CF₃ torsion in trifluoroacetamide: the A–E splitting

The CF₃ group of trifluoroacetamide (SMILES NC(=O)C(F)(F)F) turns about its C–C bond. In cm⁻¹, on 2π-periodic functions,

H = −0.565 d²/dφ² + V, V = 209(1 − cos 3φ)/2 − 48(1 − cos 6φ)/2.

V was fitted to MP2/def2-TZVP energies along a relaxed scan, and F = 0.565 comes from the reduced moment of inertia; the rounded numbers define H.

H mixes the waves exp(imφ) only within a class of m modulo 3. Let E_A and E_E be the lowest levels for m ≡ 0 and m ≡ 1, and bound δ = E_E − E_A. All claims are about this model, not about experiment.

Bounds, including derived ones, are rounded outwards (lower ones down, upper ones up). Widths, ratios and the difference of two Ritz values come from the printed numbers.

With c = cos 3φ, V = 56.5 − 104.5c + 48c² ≥ 0. The positive function exp(bc) has local energy Hψ/ψ = V + 5.085(bc − b²(1 − c²)). At b = 1.4 that is 46.5334 − 97.381c + 57.9666c², least at c = 0.840, so by Barta's inequality both levels are at least 5.63.

In plane waves the diagonal is 0.565m² + 80.5, and m is coupled to m ± 3 by −52.25 and to m ± 6 by 12. For E_E keep the 7 waves m = −8, −5, −2, 1, 4, 7, 10, whose diagonal entries are 116.66, 94.625, 82.76, 81.065, 89.54, 108.185, 137. The lowest eigenvector of this block is about (0.085, 0.309, 0.570, 0.621, 0.405, 0.148, 0.022), and gives E_E ≤ 7.8557.

Since V ≥ 0 and E_E ≤ 7.9, on the omitted waves H − E_E is at least the diagonal matrix 0.565m² − 7.9, which is 60.465 at m = −11, 87.585 at m = 13, 102.84 at m = −14 and 136.74 at m = 16, and larger beyond. Eliminating them (a Schur complement) therefore takes at most Σₘ H_am H_mb/(0.565m² − 7.9) from the block, as a matrix in a and b. The corners lose 52.25²/60.465 + 12²/102.84 = 46.551 at m = −8 and 52.25²/87.585 + 12²/136.74 = 32.224 at m = 10; the off-diagonal entries beside them lose −10.4 and −7.16, and the diagonal loses 2.38 at m = −5 and 1.64 at m = 7. With 7.8176 subtracted from its diagonal, the lowered block has the positive pivots 62.29, 56.27, 37.94, 22.34, 10.88, 1.292, 0.19. So E_E ≥ 7.8176.

Keeping more waves of least |m| in each class gives (fewer than 3 do not bound δ, and are left out):

waves | E_A | E_E | δ | width/final δ | time
3 | [−416, 15] | ≤ 15.2 | no bound | – | 5 ms
5 | [3.3, 8.3] | [−17, 9] | [−26, 6] | 5.5×10⁸ | 10 ms
7 | [7.84201, 7.84836] | [7.8176, 7.8557] | [−0.031, 0.014] | 770000 | 40 ms
9 | [7.8400, 7.8480] | [7.8399, 7.8481] | [−0.009, 0.009] | 310000 | 40 ms
11 | [7.84324, 7.84355] | [7.84311, 7.84376] | [−0.00044, 0.00052] | 16000 | 60 ms
13 | [7.8433558, 7.8433572] | [7.8433553, 7.8433579] | [−1.9×10⁻⁶, 2.1×10⁻⁶] | 68 | 90 ms
15 | [7.84335586, 7.84335643] | [7.84335588, 7.84335665] | [−6×10⁻⁷, 8×10⁻⁷] | 24 | 100 ms
17 | [7.8433559782, 7.8433559817] | [7.843356034, 7.843356051] | [5.2×10⁻⁸, 7.3×10⁻⁸] | 0.36 | 200 ms
19 | [7.84335597891, 7.84335597909] | [7.84335603757, 7.84335603770] | [5.848×10⁻⁸, 5.879×10⁻⁸] | 0.0053 | 200 ms
21 | [7.8433559789370, 7.8433559789418] | [7.843356037582, 7.843356037595] | [5.8640×10⁻⁸, 5.8658×10⁻⁸] | 0.00031 | 200 ms
23 | [7.84335597893761, 7.84335597893762] | [7.84335603758426, 7.84335603758428] | [5.864664×10⁻⁸, 5.864667×10⁻⁸] | 5.1×10⁻⁷ | 200 ms

With 3 waves the omitted floor, 14.125 at |m| = 5, is not above the rounded upper bound 15.2, so E_E has no Schur bound. Barta's bound misses E_A by 2.2, or 3.8×10⁷ times δ, and the Schur bound overtakes it with 7 waves. The two levels' brackets separate with 17 waves. The difference of two Ritz values is no bound: with 15 waves it is 2.2×10⁻⁷. For trifluoroacetamide the splitting is 1.7581 to 1.7582 kHz, 1.04×10⁻⁷ of the free rotor's value 0.565 cm⁻¹.

Changing one thing at a time:

change | waves | E_A | δ | lower end/5.864664×10⁻⁸
cos 6φ term dropped | 23 | [15.975, 15.976] | [2.78136×10⁻⁹, 2.78140×10⁻⁹] | 0.0474
coefficient 209 lowered to 180 | 21 | [5.8380, 5.8381] | [3.843×10⁻⁷, 3.844×10⁻⁷] | 6.55
coefficient 209 raised to 240 | 23 | [9.6881, 9.6882] | [9.002×10⁻⁹, 9.003×10⁻⁹] | 0.153

Without the term in cos 6φ H is Mathieu's operator with q = 209/5.085 ≈ 41.1013. The deep-well formula 30.51·√(2/π)·q^(3/4)·exp(−4√q) gives 2.882×10⁻⁹, which is 1.04 times the certified 2.78136×10⁻⁹.

Gaps and ratios use the printed bounds unless stated. Intermediate decimals and uncertified values are each rounded from full precision. The final splitting is the row with 23 waves.